The head of the 3 ← 0 band of ²⁸Si¹⁵N⁻

For the ¹Σ⁺ state of ²⁸Si¹⁵N⁻, let ρ = r/(1.603 Å) > 0 be the scaled bond length and z = 1 − 1/ρ. At rotational quantum number J, in cm⁻¹,

H_J = 0.6718(−d²/dρ² + J(J + 1)/ρ²) + V, V = 454000z² − 416000z³ − 605000z⁴ + 62000z⁵ + 12000000z⁶.

The constant B = 0.6718 belongs to the reduced mass 9.7647 u. V was fitted to CCSD(T)/def2-TZVPPD energies from 1.39 to 1.89 Å (rms error 5 cm⁻¹ about its unrounded minimum) and made to keep a single well outside that range; the rounded numbers define H_J.

Its eigenvalues are E(v, J), v = 0, 1, …. The R branch has lines R(J) = E(3, J + 1) − E(0, J). Find a J at which they stop rising and turn back, and prove it. All claims are about this model, not about experiment.

Bounds, including derived ones, are rounded outwards (lower ones down, upper ones up). Widths come from the rounded bounds, not all of which are printed.

An uncertified grid solution has rotational constants B₀ = 0.66944 and B₃ = 0.65522. With m = J + 1 the lines are then near 3240.68 + 1.32466m − 0.01422m², highest at J ≈ 45.6. The centrifugal term −4Dm³, with D = 0.6718²/454000 = 9.94×10⁻⁷, moves this to 44.7, and the grid's own lines peak at J = 45. A proof needs opposite signs for

R(45) − R(44) = E(3, 46) − E(3, 45) − E(0, 45) + E(0, 44),
R(46) − R(45) = E(3, 47) − E(3, 46) − E(0, 46) + E(0, 45).

Upper bounds alone decide neither. Sharp lower bounds up to v = 3 need a rough one on v = 4. Sturm's theorem gives V ≥ 365000(z − 0.002)² − 8 on z < 1. This Kratzer potential has the exact levels 365000·0.998²·(1 − g/n²) − 8, with g = 365000/0.6718 = 543316.463 and n = v + ½ + √(g + (J + ½)²). Hence E(4, 44) ≥ 5686 (n = 742.942085), E(4, 45) ≥ 5745 (n = 743.003022), E(4, 46) ≥ 5805 (n = 743.065307) and E(4, 47) ≥ 5866 (n = 743.128942).

At J = 46, the 4 functions ρ^(809.3 + k) exp(−800ρ), k = 0, 1, 2, 3, have Ritz values θ = 1993.2905, 3075.5523, 4145.8662, 5204.6642, rounded up. The residuals (H − θᵢ)φᵢ of the Ritz vectors have the Gram matrix

G ≈ [29.5007, −169.186, 4.43594, 2.74732; −169.186, 993.420, −254.578, 137.862; 4.43594, −254.578, 2490.72, −606.842; 2.74732, 137.862, −606.842, 4803.21].

The distances to 5805 are d = 3811.71, 2729.45, 1659.13, 600.336. Lehmann's lower bounds are the eigenvalues of the matrix form of Temple's formula,

θᵢδᵢⱼ − Gᵢⱼ/√(dᵢdⱼ) ≈ [1993.2827, 0.0525, −0.0018, −0.0018; 0.0525, 3075.1883, 0.1196, −0.1077; −0.0018, 0.1196, 4144.3649, 0.6080; −0.0018, −0.1077, 0.6080, 5196.6633],

namely E(0, 46) ≥ 1993.2827, E(1, 46) ≥ 3075.1882, E(2, 46) ≥ 4144.3645 and E(3, 46) ≥ 5196.6636.

The table's first two rows take their upper bounds from ρ^809.3 to ρ^812.3, times exp(−800ρ), and each later row adds one power at either end. Widths of enclosures are relative to 2B = 1.3436, the spacing of lines near the band's origin. Bounds that are not printed are kept to 6 decimals. Lehmann's times leave out optimizing the Kratzer potential and the exponents.

lower bounds | width of E(0, 46) | width of E(3, 46) | R(45) − R(44) | R(46) − R(45) | time
Kratzer | 5240% | 27100% | [−434, 435] | [−434, 435] | 300 ms
Lehmann, 4 functions | 0.58% | 595% | [−9, 9] | [−9, 9] | 30 ms
Lehmann, 6 functions | 0.0020% | 577% | [−8, 8] | [−8, 8] | 30 ms
Lehmann, 8 functions | 7.4×10⁻⁵% | 0.74% | [−0.010, 0.011] | [−0.039, −0.019] | 30 ms
Lehmann, 10 functions | 7.4×10⁻⁵% | 0.048% | [0.0002, 0.0015] | [−0.0297, −0.0283] | 40 ms
Lehmann, 12 functions | 7.4×10⁻⁵% | 0.00030% | [0.000874, 0.000884] | [−0.028973, −0.028964] | 50 ms

Both signs are first decided with 10 functions. The last row gives

J | E(0, J) | E(3, J + 1) | R(J)
44 | [1872.195842, 1872.195843] | [5143.267247, 5143.267251] | [3271.071404, 3271.071409]
45 | [1932.082660, 1932.082661] | [5203.154944, 5203.154948] | [3271.072283, 3271.072288]
46 | [1993.283609, 1993.283610] | [5264.326925, 5264.326928] | [3271.043315, 3271.043319]

So the R branch of ²⁸Si¹⁵N⁻ turns back at J = 45, about 30.4 cm⁻¹ above the band's origin. The rigid estimate 45.6 is 1 line too late, and the corrected one, 44.7, names the right line.

Gaps and ratios use the printed bounds unless stated. Intermediate decimals and uncertified values are each rounded from full precision, but the formula for the lines and both estimates of J use the printed constants.